A Delsarte–Yudin test of the harmonic frame {0, 1, 5} modulo 12 as a ground state of exp(−2r²) on ℂP²

N = 12 pure states of a system with 3 levels act as classical particles. Unit vectors x and y have the distance r = √(1 − |⟨x,y⟩|²). The energy E sums exp(−2r²) over all 66 pairs, and E₀ is its minimum. The candidate is the states with amplitudes ω^(ja)/√3, where ω = exp(2πi/12), a runs over 0, 1, 5, and j = 0, …, 11.

Bounds are rounded outwards (lower ones down, upper ones up). Unlike other decimals, differences from a bound (also as percentages) use its printed value.

Among the a, the differences 1, 2, …, 6 modulo 12 occur 1, 0, 0, 1, 1, 0 times. So |Σ ω^(ja)|² = 2, 4, 5, 0, 2, 1 for j = 1, …, 6, and dividing by 9 gives the squared overlaps.

With t = |⟨x,y⟩|², a pair has f(t) = exp(2t − 2). The zonal polynomials of ℂP² are P₁ = (3t − 1)/2, P₂ = (10t² − 8t + 1)/3, P₃ = (35t³ − 45t² + 15t − 1)/4, … Decimals are calculated from unrounded values, and then rounded.
t | partners n | f | P₁ | P₂ | P₃
0 | 2 | 0.135335 | −1/2 | 1/3 | −1/4
1/9 | 1 | 0.169013 | −1/3 | 19/243 | 29/729
2/9 | 4 | 0.211072 | −1/6 | −23/243 | 361/2916
4/9 | 2 | 0.329193 | 1/6 | −47/243 | −109/2916
5/9 | 2 | 0.411112 | 1/3 | −29/243 | −101/729
So E/N = ½ Σ n f = 1.38229. The candidate's structure factors S_k = 1 + Σ n P_k are S₁ = 0, S₂ = 20/27, S₃ = 166/243, so it's a 1-design. Any configuration's S_k are sums of squares, and for h = Σ c_k P_k,
2E/N = 12c₀ − h(1) + Σ n (f − h) + Σ_(k≥1) c_k S_k.
A bound needs h ≤ f and c₁, c₂, … ≥ 0.

In an ideal 2-design, the 11 partners would have Σt = 3, Σt² = 1. Radau quadrature puts them at 0 and the root of 3t − 1, with weights 2, 9. The divided differences of f at 0, 1/3, 1/3 are
order 0: 0.135335, 0.263597, 0.263597
order 1: 0.384786, 0.527194
order 2: 0.427226
Newton's products expand as
t = 1/3 + (2/3) P₁
t(t − 1/3) = 1/18 + (14/45) P₁ + (3/10) P₂
So h = 0.287332 + 0.389439 P₁ + 0.128168 P₂. The slack f − h = t(t − 1/3)² f⁽³⁾(ξ)/6 is nonnegative, like every derivative of f. Hence E₀/N ≥ (12c₀ − h(1))/2 ≈ (12 × 0.287332 − 0.80494)/2, and
1.3215 ≤ E₀/N ≤ 1.3823.

These bounds differ by 0.0608, which is 24% of the 0.251 saved over random positions. Of the slack, 1.2% comes from t = 1/9, 2.6% from t = 2/9, 2.9% from t = 4/9, 15.2% from t = 5/9 and 78.1% from S₂. The candidate is not a ground state: numerical descent reaches a verified E/N ≤ 1.3216, which is below the candidate's E/N by 0.0607, or over 99% of the gap. So 1.3215 ≤ E₀/N ≤ 1.3216.

Lower degrees give 1.284 (degree 1, contacts at 0.273).